Bounds on ground-state correlations in the extended Hubbard model on the staggered dimer ladder at n = 1

Spin-½ electrons move on an infinite one-dimensional lattice with sites A, B, C and D in each cell. Each cell's bonds, with the far end's cell offset in brackets, are of three types:
  α (strong legs): A–B, D–C(1), with t = 1, V = 2
  β (weak legs): C–D, B–A(1), with t = 0.3, V = 0.6
  γ (rungs): A–C, B–D, with t = 0.5, V = 1
Each site has three bonds.

  H = Σ_bonds [−t T_ij + V q_i q_j] + Σ_sites (U/2) q_i²,

with T_ij = Σ_σ (c†_iσ c_jσ + h.c.) and q_i = n_i − 1. Here U = 10. There is n = 1 electron per site, and e is the ground-state energy per site. What can be proved about ⟨q(A0)²⟩ and ⟨q(A0) q(B0)⟩ and about other local means, in any ground state averaged over the translations and point symmetries of H? Sites are named by position, so B1 is site B of cell 1.

Bounds and proved ranges are rounded outwards (lower ends down, upper ends up). Percentages and ratios come from the printed numbers.

Averaging also over spin rotations and the particle–hole symmetry changes none of the means bounded here. The state's expectation values (moments) have the given density, and obey four more kinds of constraint. Minimizing and maximizing a mean over all symmetric moments that do so is a semidefinite program, whose dual certifies the range.

Positivity: ⟨O†O⟩ ≥ 0 for every O on one bond, and for all linear combinations of the following. Operators are taken from windows: those of radius 0 to 4, counted in bonds, around the sites B0 A1 hold 2, 6, 10, 14 and 18 sites. The largest supplies c_i; b_i. That of radius 1 supplies S_i; {n_i, n_i²}; c_i c_i; c†_i c_j; c_i c_j; q_i c_j; S_i c_j; c†_i c_j c_j; S_i S_j; S_i c_l; q_i c_l. Here a pair i, j is a bond; l is two bonds from i; b_iσ = (2n_i,−σ − 1)c_iσ; S is the spin. Adjoints and all spin components are included. Positivity is also imposed for all O on the sites A0 B0 C0 D0. These involve 800 moments and give e ≥ −0.25924.

Energy: a ground state lies below every trial state. Uncorrelated sites, filled at random so as to minimize just the on-site terms, have energy 0. A Hartree–Fock state (local spins up to 0.48, hardly any net spin) gives e ≤ −0.16056. Matrix-product states of bond dimension 16, 40 and 100 give e ≤ −0.25520, −0.25575 and −0.25576. So the moments' energy is held below −0.25576.

Stationarity: ⟨[H, O]⟩ = 0 for every number-conserving O. A search among O of low degree gave seven independent equations with no new moments, raising the bound to −0.25901.

Stability: the state is a ground state of H − μN for some chemical potential μ, so ⟨O†[H − μN, O]⟩ ≥ 0. This is imposed for linear combinations of one-site operators from the window of radius 1. Particle–hole symmetry allows μ = 0, so they may add or remove particles. For Hermitian O it is the sum rule ⟨[O, [H, O]]⟩ ≥ 0:
  O = q(A1) gives ⟨T(A1,B1)⟩ + 0.5⟨T(A1,C1)⟩ + 0.3⟨T(B0,A1)⟩ ≥ 0.

The table has the proved ranges as constraints are added, and then as some are weakened again.
constraints | ⟨q(A0)²⟩ | ⟨q(A0) q(B0)⟩ | seconds
single bonds and energy | 0.0058 to 0.4823 | −0.4823 to 0.0672 | <0.1
positivity and energy | 0.0457 to 0.0720 | −0.0664 to −0.0410 | 4
+ stationarity | 0.0552 to 0.0596 | −0.0555 to −0.0494 | 4
+ stability | 0.0552 to 0.0596 | −0.0555 to −0.0494 | 4
all four, with the mean-field ceiling −0.16056 | 0.0321 to 0.0872 | −0.0795 to −0.0208 | 4
no energy ceiling | 0.0000 to 0.1050 | −0.0941 to 0.0053 | 4
no energy ceiling and no stability | 0.0000 to 1.0000 | −0.9893 to 1.0000 | 3
For ⟨q(A0)²⟩, stationarity narrows the range by 83%. With no ceiling it is 24 times as wide, and there stability cuts 90% of the range. For ⟨q(A0) q(B0)⟩, stationarity narrows the range by 76%. With no ceiling it is 16 times as wide, and there stability cuts 95% of the range.

With all constraints, and P_ij = c†_i↑ c†_i↓ c_j↓ c_j↑ + h.c., the proved ranges are these, beside uncertified values.
mean | bonds apart | proved range | best trial state | mean field
⟨q(A0)²⟩ | 0 | 0.0552 to 0.0596 | 0.0568 | 0.0382
⟨T(B0,D0)⟩ | 1 | 0.099 to 0.182 | 0.126 | 0.210
⟨T(B0,A1)⟩ | 1 | 0.043 to 0.128 | 0.066 | 0.120
⟨T(A0,B0)⟩ | 1 | 0.838 to 0.900 | 0.888 | 0.494
⟨S(B0)·S(A1)⟩ | 1 | −0.169 to 0.069 | −0.015 | −0.232
⟨S(A0)·S(B0)⟩ | 1 | −0.705 to −0.645 | −0.698 | −0.254
⟨S(B0)·S(D0)⟩ | 1 | −0.170 to 0.020 | −0.043 | −0.235
⟨S(A0)·S(A1)⟩ | 2 | −0.080 to 0.133 | 0.015 | 0.231
⟨q(A0) q(B0)⟩ | 1 | −0.0555 to −0.0494 | −0.0523 | −0.0305
⟨q(B0) q(D0)⟩ | 1 | −0.0091 to −0.0002 | −0.0033 | −0.0055
⟨q(B0) q(A1)⟩ | 1 | −0.011 to 0.004 | −0.001 | −0.002
⟨q(A0) q(D0)⟩ | 2 | −0.0038 to 0.0055 | 0.0001 | −0.0001
⟨q(A0) q(A1)⟩ | 2 | −0.006 to 0.011 | 0.0001 | −0.00003
⟨P(B0,D0)⟩ | 1 | 0.0000 to 0.0068 | 0.0030 | 0.0055
⟨P(B0,A1)⟩ | 1 | −0.004 to 0.007 | 0.001 | 0.002
⟨P(A0,B0)⟩ | 1 | 0.0487 to 0.0538 | 0.0522 | 0.0305

The sign of the spin correlation is antiferromagnetic for ⟨S(A0)·S(B0)⟩, and left open for ⟨S(B0)·S(A1)⟩, ⟨S(B0)·S(D0)⟩ and ⟨S(A0)·S(A1)⟩. The ranges prove, for instance, ⟨T(A0,B0)⟩ > ⟨T(B0,D0)⟩, ⟨T(A0,B0)⟩ > ⟨T(B0,A1)⟩, ⟨S(B0)·S(A1)⟩ > ⟨S(A0)·S(B0)⟩ and ⟨S(B0)·S(D0)⟩ > ⟨S(A0)·S(B0)⟩. They exclude the mean-field value of 9 of these means. The energy itself is known to 1.3% of the 0.25576 gained over the uncorrelated sites: −0.25901 ≤ e ≤ −0.25576.